Weighted cluster bounds for the extended Hubbard model on the honeycomb lattice at n = 5/6

Spin-½ electrons move on an infinite two-dimensional lattice with sites A and B in each cell. Each cell's bonds, with the far end's cell offset in brackets, are A–B, B–A(1,0), B–A(0,1). Each site has three bonds.

  H = Σ_bonds [−t T_ij + V n_i n_j] + Σ_sites U d_i,

with T_ij = Σ_σ (c†_iσ c_jσ + h.c.), n_i = n_i↑ + n_i↓ and d_i = n_i↑ n_i↓. Here t = 1, V = 1.5 and U = 2. There are n = 5/6 electrons per site, or 5/3 per cell, and e is the ground-state energy per site. How well do clusters of 2 to 8 sites bound e from below?

Bounds are rounded outwards (lower ones down, upper ones up), and levels are rounded down unless marked “about”. Unless stated otherwise, gaps and percentages come from the printed numbers.

Single bonds. Sharing each site's terms equally among its bonds writes H as a sum of two-site operators h.
  3 per cell: h = −T_12 + 1.5 n_1 n_2 + (2/3)(d_1 + d_2). Its covalent and even ionic singlets form [[1.5, −2], [−2, 2/3]]. With N = 0 to 4 electrons the lowest levels are 0, −1, 13/12 − (1/12)√601 ≥ −0.9597, 8/3 and 22/3.
A bond holds N = 5/3 on average, and the cheapest mixture has N = 1 and 2, with weights 1/3 and 2/3, so e ≥ 3/2 × [1/3 × (−1) + 2/3 × (−0.9597)] = −1.4597.

Upper bounds come from trial states. Uncorrelated sites, filled at random so as to minimize just the on-site terms, have energy 1.5625. A Hartree–Fock state (local spins up to 0.17, a net spin of 0.08 per site, densities that differ by up to 1.15 on equivalent sites) gives e ≤ 0.0738. Separate strips holding 11/12 of the bonds, in matrix-product states of bond dimension 50, give e ≤ 0.1580. A gap is the distance from a lower bound to 0.0738, relative to the energy 1.5625 − 0.0738 = 1.4887 gained over the uncorrelated sites.

Anderson's clusters. Averaging a ground state over the lattice's symmetries keeps its energy and gives equivalent terms equal means. All sites are equivalent. So if a cluster operator h has the same total coefficient, for each type of term, as one cell of H − μ Σ n_i, then 2e − (5/3)μ = ⟨h⟩, which is at least the lowest level λ of h over all sectors of particle number and Sᶻ. Each bound has its own best μ, and a cluster's means refer to a mixture of the lowest states of h with the right density. The table gives the lower bound on e when each total is shared equally, and when the shares are optimized. Sites are named by position, so B10 is site B of cell (1,0).
row | sites | shape | bonds | largest sector | equal weights | optimized | gap | seconds
(a) | A00 B00 A01 | path | 2 | 9 | −0.8812 | −0.8586 | 63% | <0.1
(b) | A00 B00 A01 A10 | star | 3 | 36 | −0.5342 | −0.4117 | 33% | <0.1
(c) | A01 B01 A10 B10 A11 | path | 4 | 100 | −0.8206 | −0.6492 | 49% | 0.2
(d) | A00 B00 A01 B01 A10 | tree | 4 | 100 | −0.7114 | −0.3760 | 30% | 0.2
(e) | B00 A01 B01 A10 B10 A11 | 6-ring | 6 | 400 | −0.4011 | −0.4011 | 32% | 0.2
(f) | A01 B01 A02 B10 A11 B11 | tree | 5 | 400 | −0.5793 | −0.3190 | 26% | 0.4
(g) | A00 B00 A01 B01 A10 B10 A11 | 6-ring, one dangling site | 7 | 1225 | −0.4928 | −0.3164 | 26% | 1
(h) | A01 B01 A02 B02 B10 A11 B11 | tree | 6 | 1225 | −0.6492 | −0.3017 | 25% | 1
(i) | A01 B01 A02 B02 B10 A11 B11 A12 | 6-ring, two dangling sites | 8 | 4900 | −0.4937 | −0.2746 | 23% | 8
(j) | A01 B01 A02 A10 B10 A11 B11 A20 | tree | 7 | 4900 | −0.5648 | −0.2601 | 22% | 4
With equal weights (c), (d), (f), (g), (h), (i) and (j) each lose to some smaller cluster. Optimized, (d) with 5 sites beats every equal-weight row. At equal size, optimized (f) beats (e), (h) beats (g) and (j) beats (i) despite having fewer bonds.

Number the sites as listed, from 1. Row (a) has bonds 12 23. Its optimized weights, at μ = 3.52, round to
  h = −3(T_12 + T_23)/2 + 2.95(d_1 + d_3)/2 + 1.05 d_2 + 4.5(n_1 n_2 + n_2 n_3)/2 − 4.45(n_1 + n_3)/2 − 2.59 n_2.
With 0, 1, 2, … electrons the lowest levels are about 0.00, −4.54, −7.584, −7.584, −7.584, −0.50, 7.92. The proved minimum gives e ≥ [−7.5843 + 3.52 × 5/3]/2 ≥ −0.8589. A separate certificate, not shown, has less rounded coefficients, and its own minimum over all particle numbers gives −0.8586.

Row (d) has bonds 12 23 25 34. Its optimized weights, at μ = 3.22, round to
  h = −1.76(T_12 + T_25)/2 − 1.01 T_23 − 0.23 T_34 + 1.84(d_1 + d_5)/2 + 1.08 d_2 + 1.11 d_3 − 0.03 d_4 + 2.49(n_1 n_2 + n_2 n_5)/2 + 1.73 n_2 n_3 + 0.28 n_3 n_4 − 2.46(n_1 + n_5)/2 − 2.5 n_2 − 1.5 n_3 + 0.02 n_4.
The levels are about 0.00, −3.63, −6.123, −6.121, −6.118, −6.111, −6.117, −5.54, −4.87, 1.55, 9.12. The proved minimum gives e ≥ [−6.1231 + 3.22 × 5/3]/2 ≥ −0.3783. A separate certificate with less rounded coefficients gives −0.3760.

Row (f) has bonds 12 23 25 45 56. Its optimized weights, at μ = 3.19, round to
  h = −1.95(T_12 + T_23 + T_45 + T_56)/4 − 1.05 T_25 + 1.63(d_1 + d_3 + d_4 + d_6)/4 + 2.37(d_2 + d_5)/2 + 2.89(n_1 n_2 + n_2 n_3 + n_4 n_5 + n_5 n_6)/4 + 1.61 n_2 n_5 − 2.48(n_1 + n_3 + n_4 + n_6)/4 − 3.9(n_2 + n_5)/2.
The levels are about 0.00, −3.19, −5.18, −5.61, −5.955, −5.955, −5.954, −5.64, −5.39, −4.23, −2.39, 2.75, 9.24. The proved minimum gives e ≥ [−5.9551 + 3.19 × 5/3]/2 ≥ −0.3193. A separate certificate with less rounded coefficients gives −0.3190.

Row (j) has bonds 12 23 26 45 56 58 67. In its certificate, at μ = 2.98, h is the sum over rows of the coefficient times the average of the operators.
operators | equal share | mean at equal shares (uncertified) | optimized coefficient, rounded
T_ij, total −3:
  T_12, T_23, T_45, T_58 | 4/7 | 1.14 | −1.23
  T_26, T_56 | 2/7 | 0.38 | −1.41
  T_67 | 1/7 | 1.57 | −0.36
d_i, total 4:
  d_1, d_3, d_4, d_8 | 1/2 | 0.16 | 0.97
  d_2, d_5 | 1/4 | 0.10 | 1.36
  d_6 | 1/8 | 0.09 | 1.58
  d_7 | 1/8 | 0.56 | 0.09
n_i n_j, total 4.5:
  n_1 n_2, n_2 n_3, n_4 n_5, n_5 n_8 | 4/7 | 0.24 | 1.64
  n_2 n_6, n_5 n_6 | 2/7 | 0.17 | 2.35
  n_6 n_7 | 1/7 | 0.37 | 0.51
n_i, total −5.96:
  n_1, n_3, n_4, n_8 | 1/2 | 0.90 | −1.42
  n_2, n_5 | 1/4 | 0.54 | −2.47
  n_6 | 1/8 | 0.53 | −1.9
  n_7 | 1/8 | 1.46 | −0.17
The levels are about 0.00, −2.68, −4.30, −4.93, −5.446, −5.487, −5.488, −5.485, −5.480, −5.479, −5.485, −4.78, −4.00, −2.07, −0.20, 4.23, 10.08. The proved minimum gives e ≥ [−5.4881 + 2.98 × 5/3]/2 ≥ −0.2608. A separate certificate with less rounded coefficients gives −0.2601. Equal weights let ⟨T_67⟩ exceed ⟨T_26⟩ by 1.19, and the optimum brings both to about 0.93.

Reweighting (j) gains 0.3047, or 48% of its gap at equal weights. By the unrounded bounds of separate runs, reweighting only n_i gives 58% of that gain, only T_ij gives 55%, only d_i gives 29% and only n_i n_j gives 12%. Reweighting all but n_i gives 80%, all but T_ij gives 84%, all but d_i gives 93% and all but n_i n_j gives 96%.

The gap 0.3339 of (j) splits among the terms of H by the difference of their uncertified means:
term | coefficient per site | mean in the bound | in the best trial state | part of the gap
T_ij | −1.5 | 0.9335 | 0.7197 | 0.321
d_i | 2 | 0.2380 | 0.2428 | 0.010
n_i n_j | 2.25 | 0.2952 | 0.2967 | 0.003

Result: −0.2601 ≤ e ≤ 0.0738, a gap of 22%. The lower bound comes from the separate certificate for row (j).